A Peierls distortion of the Hubbard model on the chain at n = 1

Spin-½ electrons move on an infinite one-dimensional lattice with sites A and B in each cell. Each cell's bonds, with the far end's cell offset in brackets, are A–B, B–A(1). Each site has two bonds.

  H = −Σ_bonds t T_ij + Σ_sites (U/2) q_i²,

with T_ij = Σ_σ (c†_iσ c_jσ + h.c.) and q_i = n_i − 1. Here t = 1 and U = 12. There is n = 1 electron per site, and e is the ground-state energy per site. A static distortion multiplies t by 1 + u on A–B, and by 1 − u on B–A(1), at an elastic cost Ku² per site, with |u| ≤ 1. For which K does the minimum of Φ = e(u) + Ku² provably lie at u ≠ 0, and where?

Bounds on e, Φ and |u| are rounded outwards (lower ones down, upper ones up), and the limits on K down. Gaps come from the printed numbers.

Lower bounds come from Anderson's argument. In a symmetry-averaged state equivalent terms have equal means, so one cell of H has the same mean as any cluster operator h with the same total coefficient for each type of term. That mean is at least the lowest level of h over all particle numbers. All sites are equivalent. At u ≠ 0 only the symmetries that keep the distortion count, so some types split. The coefficients are optimized on the sites A0 B0 A1 B1, and then on A0 B0 A1 B1 A2 B2 A3 B3, there with T_ij and S_i·S_j allowed on further pairs (S_i the spin at i), in 12 s a point. Sites are named by position, so B1 is site B of cell 1. Upper bounds are from matrix-product states of bond dimension up to 56. The gap between the two is given relative to the energy 0.2250 that the undistorted trial state gains over uncorrelated sites, filled at random so as to minimize just the on-site terms. These have energy 0.

At u = 0, with sites numbered from 1 as listed, the coefficients on four sites round to
  h = −(T_12 + T_34)/2 − T_23 + 0.28(q_1² + q_4²)/2 + 11.72(q_2² + q_3²)/2.
With 0, 1, 2, … electrons the lowest levels are about 12.00, 5.10, −0.14, −0.33, −0.504, −0.33, −0.14, 5.10, 12.00. The proved minimum gives e ≥ −0.5037/2 ≥ −0.2519.

At u = 0.5, the coefficients on four sites round to
  h = −1.5(T_12 + T_34)/2 − 0.5 T_23 + 0.77(q_1² + q_4²)/2 + 11.23(q_2² + q_3²)/2.
The levels are about 12.00, 5.79, 0.47, −0.14, −0.738, −0.14, 0.47, 5.79, 12.00. The proved minimum gives e ≥ −0.7378/2 = −0.3689.

The table's other lower bounds, including all those on 8 sites, come from separate certificates that are not shown. Unless stated otherwise, what follows uses the better lower bound in each row.
u | lower bound, 4 sites | lower bound, 8 sites | upper bound | gap
0 | −0.2519 | −0.2296 | −0.2250 | 2.0%
0.1 | −0.2581 | −0.2398 | – | –
0.2 | −0.2753 | −0.2629 | −0.2625 | 0.18%
0.3 | −0.3008 | −0.2925 | −0.2923 | 0.089%
0.4 | −0.3325 | −0.3269 | −0.3267 | 0.089%
0.5 | −0.3689 | −0.3652 | −0.3650 | 0.089%
0.6 | −0.4094 | −0.4070 | −0.4069 | 0.044%
0.8 | −0.5010 | −0.5003 | −0.5002 | 0.044%
1 | −0.6056 | −0.6056 | – | –

The lattice distorts if some trial state has Φ below the lower bound at u = 0:
  u = 0.2: (−0.2296 + 0.2625)/0.2² proves it for K < 0.822
  u = 0.3: (−0.2296 + 0.2923)/0.3² proves it for K < 0.696
  u = 0.4: (−0.2296 + 0.3267)/0.4² proves it for K < 0.606
  u = 0.5: (−0.2296 + 0.3650)/0.5² proves it for K < 0.541
  u = 0.6: (−0.2296 + 0.4069)/0.6² proves it for K < 0.492
  u = 0.8: (−0.2296 + 0.5002)/0.8² proves it for K < 0.422
So u ≠ 0 for every K < 0.822. The bound from four sites would reach K < 0.467. If the trial energy at u = 0 were exact, the limit would be 0.937.

A symmetry reverses u, and e is concave in u since H is linear in it. So between grid points e lies above the chords of the lower bounds. At K = 0.66 the best trial state has Φ ≤ −0.2625 + 0.66 × 0.2² ≤ −0.2361.
range of u | slope of the chord | Φ is at least | verdict
0 to 0.1 | −0.102 | −0.2336 | excluded
0.1 to 0.2 | −0.231 | −0.2370 | possible
0.2 to 0.3 | −0.296 | −0.2369 | possible
0.3 to 0.4 | −0.344 | −0.2331 | excluded
0.4 to 0.5 | −0.383 | −0.2213 | excluded
0.5 to 0.6 | −0.418 | −0.2002 | excluded
0.6 to 0.8 | −0.4665 | −0.1694 | excluded
0.8 to 1 | −0.5265 | −0.0779 | excluded
Solving for the crossings, and rounding outwards, leaves 0.13 ≤ |u| ≤ 0.26.

At K = 0.45, u = 0.4 gives Φ ≤ −0.2547, which leaves 0.35 ≤ |u| ≤ 0.46. At K = 1, u = 0 gives Φ ≤ −0.2250, which leaves |u| ≤ 0.19. At K = 4, u = 0 gives Φ ≤ −0.2250, which leaves |u| ≤ 0.05.